Lower bounds from smaller clusters, for ⁹Be p̄ p̄ μ⁻

Four point charges move in continuous three-dimensional space, with H = Σ pᵢ²/2mᵢ + Σᵢ<ⱼ qᵢqⱼ/rᵢⱼ and ħ = 1. Particles 1 to 4 are ⁹Be, p̄, p̄, μ⁻, with charges +4, −1, −1, −1 and masses 79.43, 8.88, 8.88, 1 in muon masses, so that energies are in muonic hartree. Only Coulomb forces act, and nothing decays. E is the bottom of the spectrum, at zero total momentum, with identical particles symmetric in space. Labels such as 12 name groups of particles. Bound E by splitting H.

Bounds are rounded outwards (lower ones down, upper ones up). Gaps, and percentages of them, come from the printed numbers.

If H is split into pieces, E is at least the sum of their ground energies. An attraction −g/r with kinetic energy νk²/2, where the momentum k is conjugate to the separation, has the ground energy −g²/(2ν). An isolated pair has ν = 1/mᵢ + 1/mⱼ:
attracting pairs | g | ν | energy alone
12, 13 | 4 | 1/79.43 + 1/8.88 | −63.90
14 | 4 | 1/79.43 + 1 | −7.901

Drop the repulsions (23, 24, 34) and divide each particle's kinetic energy equally among its attractions. Rounded down, the pairs get ν₁₂ = ν₁₃ = 0.1168; ν₁₄ = 1.004, so E ≥ −½[2 × 16/0.1168 + 16/1.004] ≥ −144.96. Better, particle 1 gives 0.5 to 12 and 0.5 to 13. Then ν₁₂ = ν₁₃ = 0.1189; ν₁₄ = 1, and E ≥ −½[2 × 16/0.1189 + 16/1] ≥ −142.57.

At zero total momentum p₁ can be eliminated, and any combination Σcₙpₙ with cⱼ − cᵢ = 1 (and c₁ = 0) is conjugate to the separation of i and j. A semidefinite program picks
k₁₂ = p₂ + 0.05p₃ + 0.09p₄, ν₁₂ = 0.1245
k₁₃ = 0.05p₂ + p₃ + 0.09p₄, ν₁₃ = 0.1245
k₁₄ = p₄, ν₁₄ = 1.007
To three decimals, Σνk² is 0.125p₂² + 0.125p₃² + 1.009p₄² + 0.025p₂·p₃ + 0.024p₂·p₄ + 0.024p₃·p₄, and twice the kinetic energy is 0.125p₂² + 0.125p₃² + 1.013p₄² + 0.025p₂·p₃ + 0.025p₂·p₄ + 0.025p₃·p₄. Unrounded, the latter minus the former is positive semidefinite. So E ≥ −½[2 × 16/0.1245 + 16/1.007] ≥ −136.46.

A triple can also keep part of a repulsion. Each takes a positive part of the kinetic form, which fixes its three ν (rounded here, with their shares of the isolated values; the rest of each is spent in triples that lack that pair). Its energy is at least inf (hφ)/φ for its Hamiltonian h and any φ > 0 (Barta). Here log φ is a polynomial of 255 terms in compactified distances, and Bernstein expansions verify the infimum. With optimized shares:
123: potential −3.8/r₁₂ − 3.8/r₁₃ + 1/r₂₃, with ν₁₂ = 0.1185 (95%), ν₁₃ = 0.1185 (95%), ν₂₃ = 0.2119 (94%). Its pair 12 alone would have −60.93, and the triple is above −103.183.
124 (and likewise 134): potential −0.2/r₁₂ − 2/r₁₄ + 1/r₂₄, with ν₁₂ = 0.006731 (5.4%), ν₁₄ = 0.505825 (50%), ν₂₄ = 0.503399 (45%). Its pair 14 alone would have −3.954, and the triple is above −4.828, by a smaller φ of 107 terms.
So E ≥ −103.183 − 2 × 4.828 ≥ −112.84.

From above, 200 correlated Gaussians give E ≤ −110.94, in ball arithmetic. Relative to that energy:
pieces | E ≥ | gap | seconds
pairs, equal shares | −144.96 | 31% | –
pairs, tuned shares | −142.57 | 29% | –
pairs, mixed momenta | −136.46 | 23% | 0.02
triples | −112.84 | 1.7% | 110
Thus −112.84 ≤ E ≤ −110.94, from the row for triples. Triples close 93% of the gap that pairs leave.

The rest is uncertified. The triples' own trial energies add up to −110.95, so up to about 99% of their gap comes from bounding them, and the rest from the splitting. With the repulsions dropped, the best triples would give about −136. In the Gaussian state the repulsion is 17.8 (23) and 4.02 (24, 34), or 86% of the pairs' gap of 25.52. Each triple's mean in that state exceeds its bound. The last column is the loss, relative to |E|, of the best splitting without that triple and its copies.
triple | mean | excess, over all copies | loss without it
123 | −103.004 | 0.179 | 17%
124 (×2) | −3.970 | 1.716 | 5.3%

The relaxations' optimal ⟨1/r⟩, beside the Gaussian state's:
pairs | coupling | pairs' optimum | triples' optimum | Gaussians
12, 13 | −4 | 32.1 | 29 | 29.4
14 | −4 | 3.97 | 2.0 | 2.03
23 | +1 | dropped | 18 | 17.8
24, 34 | +1 | dropped | 2.0 | 2.01